Weighted cluster bounds for the Hubbard model on a branched chain with five sites per cell at n = 1

Spin-½ electrons move on an infinite one-dimensional lattice with sites A, B, C, D and E in each cell. Each cell's bonds, with the far end's cell offset in brackets, are of four types:
  α: A–D
  β: B–C, C–E
  γ: C–D
  δ: B–E(1)
Coordination numbers are 1 for A, 2 for B, D and E, and 3 for C.

  H = −Σ_bonds t T_ij + Σ_sites (U/2) q_i²,

with T_ij = Σ_σ (c†_iσ c_jσ + h.c.) and q_i = n_i − 1. Here t = 1 and U = 5. There is n = 1 electron per site, and e is the ground-state energy per site. How well do clusters of 2 to 7 sites, and stars, bound e from below?

Bounds are rounded outwards (lower ones down, upper ones up), and levels are rounded down unless marked “about”. Gaps and percentages come from the printed numbers.

Single bonds. Sharing each site's terms equally among its bonds writes H as a sum of two-site operators h.
  α, 1 per cell (1 = A, 2 = D): h = −T_12 + 2.5 q_1² + 1.25 q_2². With N = 0 to 4 electrons the lowest levels are 3.75, 1.875 − 0.125√89 ≥ 0.6957, 1.875 − 0.125√481 ≥ −0.8665, 1.875 − 0.125√89 ≥ 0.6957 and 3.75.
  β, 2 per cell (1 = B, 2 = C): h = −T_12 + 1.25 q_1² + (5/6) q_2². The levels are 25/12, 25/24 − (1/24)√601 ≥ 0.0201, 25/24 − (1/24)√2929 ≥ −1.2134, 25/24 − (1/24)√601 ≥ 0.0201 and 25/12.
  γ, 1 per cell (1 = C, 2 = D): h = −T_12 + (5/6) q_1² + 1.25 q_2². The levels are 25/12, 25/24 − (1/24)√601 ≥ 0.0201, 25/24 − (1/24)√2929 ≥ −1.2134, 25/24 − (1/24)√601 ≥ 0.0201 and 25/12.
  δ, 1 per cell (1 = B, 2 = E): h = −T_12 + 1.25(q_1² + q_2²). The levels are 2.5, 0.25, 1.25 − 0.25√89 ≥ −1.1085, 0.25 and 2.5.
The minima add, so e ≥ [−0.8665 + 2 × (−1.2134) − 1.2134 − 1.1085]/5 ≥ −1.1231.

Stars. Give each site its own terms and half of each of its bonds. Its neighbours then enter through a single orbital 2, with hopping ½√(Σt²).
  A: Σt² = 1², so h = −0.5 T_12 + 2.5 q_1², with lowest level 1.25 − 0.25√41 ≥ −0.3508 at N = 2.
  B and E: Σt² = 2 × 1², so h = −√0.5 T_12 + 2.5 q_1², with lowest level 1.25 − 0.25√57 ≥ −0.6375 at N = 2.
  C: Σt² = 3 × 1², so h = −√0.75 T_12 + 2.5 q_1², with lowest level 1.25 − 0.25√73 ≥ −0.8861 at N = 2.
  D: Σt² = 2 × 1², so h = −√0.5 T_12 + 2.5 q_1², with lowest level 1.25 − 0.25√57 ≥ −0.6375 at N = 2.
So e ≥ [−0.3508 + 2 × (−0.6375) − 0.8861 − 0.6375]/5 ≥ −0.6299.

Upper bounds come from trial states. Uncorrelated sites, filled at random so as to minimize just the on-site terms, have energy 0. A Hartree–Fock state in a doubled cell (local spins up to 0.46, hardly any net spin) gives e ≤ −0.3811. Matrix-product states of bond dimension 16, 40 and 100 give e ≤ −0.4732, −0.4830 and −0.4839. A gap is the distance from a lower bound to −0.4839, relative to the energy 0.4839 gained over the uncorrelated sites.

Anderson's clusters. Averaging a ground state over the lattice's symmetries keeps its energy and gives equivalent terms equal means. The equivalent sites are B ~ E. So if a cluster operator h has the same total coefficient, for each type of term, as one cell of H, then 5e = ⟨h⟩, which is at least the lowest level λ of h over all sectors of particle number and Sᶻ. Particle–hole symmetry makes a chemical potential unnecessary. A cluster's means refer to the lowest state of h, or to a mixture if there are several. Several clusters (I, II, …) may share h, and then their λ add. In equal sharing, each of them counts once for every symmetric copy that it has per cell. The table gives the lower bound on e when each total is shared equally, and when the shares are optimized. Sites are named by position, so B1 is site B of cell 1.
row | sites | shape | bonds | largest sector | equal weights | optimized | gap | seconds
(a) | A0 C0 D0; B0 C0 E1; B0 C0 D0 | path; path; path | 1α 1γ; 1β 1δ; 1β 1γ | 9 | −0.7531 | −0.6473 | 34% | 0.1
(b) | A0 B0 C0 D0; B0 C0 E0 E1 | path; path | 1α 1β 1γ; 2β 1δ | 36 | −0.6987 | −0.6053 | 25% | 0.2
(c) | A0 B0 C0 D0 E1; A0 B0 C0 D0 E0 | path; tree | 1α 1β 1γ 1δ; 1α 2β 1γ | 100 | −0.6105 | −0.5647 | 17% | 0.3
(d) | A0 B0 C0 D0 E0 E1 | tree | 1α 2β 1γ 1δ | 400 | −0.5961 | −0.5372 | 11% | 0.3
(e) | B0 A1 B1 C1 D1 E1 E2 | tree | 1α 2β 1γ 2δ | 1225 | −0.5421 | −0.5064 | 4.6% | 0.6
Optimized, (d) with 6 sites beats every equal-weight row.

Number the sites as listed, from 1. Row (a) has bonds α 13, γ 23 in I, β 12, δ 13 in II and β 12, γ 23 in III. Its optimized weights round to
  h on I = −T_13 − 0.64 T_23 + 2.5 q_1² − 0.1 q_2² + 2.54 q_3².
  h on II = −1.47 T_12 − T_13 + 4.63 q_1² − 0.1 q_3² + 1.06 q_2².
  h on III = −0.53 T_12 − 0.36 T_23 + 0.47 q_1² + 1.54 q_2² − 0.04 q_3².
With 0, 1, 2, … electrons the lowest levels are about 4.94, 1.36, −0.952, −0.956, −0.952, 1.36, 4.94 on I; 5.59, 0.27, −1.671, −1.670, −1.671, 0.27, 5.59 on II; 1.97, 0.15, −0.610, −0.611, −0.610, 0.15, 1.97 on III. The proved minima give e ≥ [−0.9561 − 1.6709 − 0.6110]/5 = −0.6476. A separate certificate, not shown, has less rounded coefficients, and its own minima over all particle numbers give −0.6473.

Row (c) has bonds α 14, β 23, γ 34, δ 25 in I and α 14, β 23 35, γ 34 in II. Its optimized weights round to
  h on I = −0.49 T_14 − 1.05 T_23 − 0.37 T_34 − T_25 + 1.27 q_1² + 4.26 q_2² + 0.37 q_5² + 0.51 q_3² + 1.11 q_4².
  h on II = −0.51 T_14 − 0.95(T_23 + T_35)/2 − 0.63 T_34 + 1.23 q_1² + 0.37(q_2² + q_5²)/2 + 1.99 q_3² + 1.39 q_4².
The levels are about 7.52, 2.77, 0.97, −0.42, −1.45, −1.710, −1.45, −0.42, 0.97, 2.77, 7.52 on I; 4.98, 2.40, 0.55, −0.49, −1.00, −1.113, −1.00, −0.49, 0.55, 2.40, 4.98 on II. The proved minima give e ≥ [−1.7100 − 1.1134]/5 ≥ −0.5647.

Row (d) has bonds α 14, β 23 35, γ 34, δ 26. Its optimized weights round to
  h = −T_14 − 1.53 T_23 − 0.47 T_35 − T_34 − T_26 + 2.5 q_1² + 4.41 q_2² − 0.07 q_5² + 0.66 q_6² + 2.5 q_3² + 2.5 q_4².
The levels are about 12.50, 6.98, 2.97, 0.08, −1.92, −2.59, −2.686, −2.59, −1.92, 0.08, 2.97, 6.98, 12.50. The proved minimum gives e ≥ −2.6856/5 ≥ −0.5372.

Row (e) has bonds α 25, β 34 46, γ 45, δ 16 37. In its certificate, h is the sum over rows of the coefficient times the average of the operators.
operators | equal share | mean at equal shares (uncertified) | optimized coefficient, rounded
q_i² on B and E, total 5:
  q_1², q_7² | 1/2 | 0.08 | 0.09
  q_3², q_6² | 1/2 | 0.20 | 4.91
The terms that leave no choice add −T_25 − 2(T_34 + T_46)/2 − T_45 − (T_16 + T_37)/2 + 2.5 q_2² + 2.5 q_4² + 2.5 q_5².
The levels are about 12.50, 8.15, 4.46, 1.65, −0.56, −2.14, −2.47, −2.532, −2.47, −2.14, −0.56, 1.65, 4.46, 8.15, 12.50. The proved minimum gives e ≥ −2.5317/5 ≥ −0.5064. Equal weights let ⟨q_3²⟩ exceed ⟨q_1²⟩ by 0.12, and the optimum brings both to about 0.17.

Reweighting (e) gains 0.0357, or 61% of its gap at equal weights.

The gap 0.0225 of (e) splits among the terms of H by the difference of their uncertified means:
term | coefficient per site | mean in the bound | in the best trial state | part of the gap
T_ij on α bonds | −0.2 | 1.16348 | 1.14956 | 0.0028
T_ij on β bonds | −0.4 | 0.88289 | 0.80394 | 0.0316
T_ij on γ bonds | −0.2 | 0.60625 | 0.62523 | −0.0038
T_ij on δ bonds | −0.2 | 1.01397 | 0.90997 | 0.0208
q_i² on A | 0.5 | 0.10986 | 0.10718 | −0.0013
q_i² on B and E | 1 | 0.16805 | 0.15278 | −0.0153
q_i² on C | 0.5 | 0.20815 | 0.18526 | −0.0114
q_i² on D | 0.5 | 0.15302 | 0.15115 | −0.0009

Result: −0.5064 ≤ e ≤ −0.4839, a gap of 4.6%. The lower bound comes from row (e), as worked above. The best mean-field energy found, −0.3811, is too high by 0.1028 to 0.1253.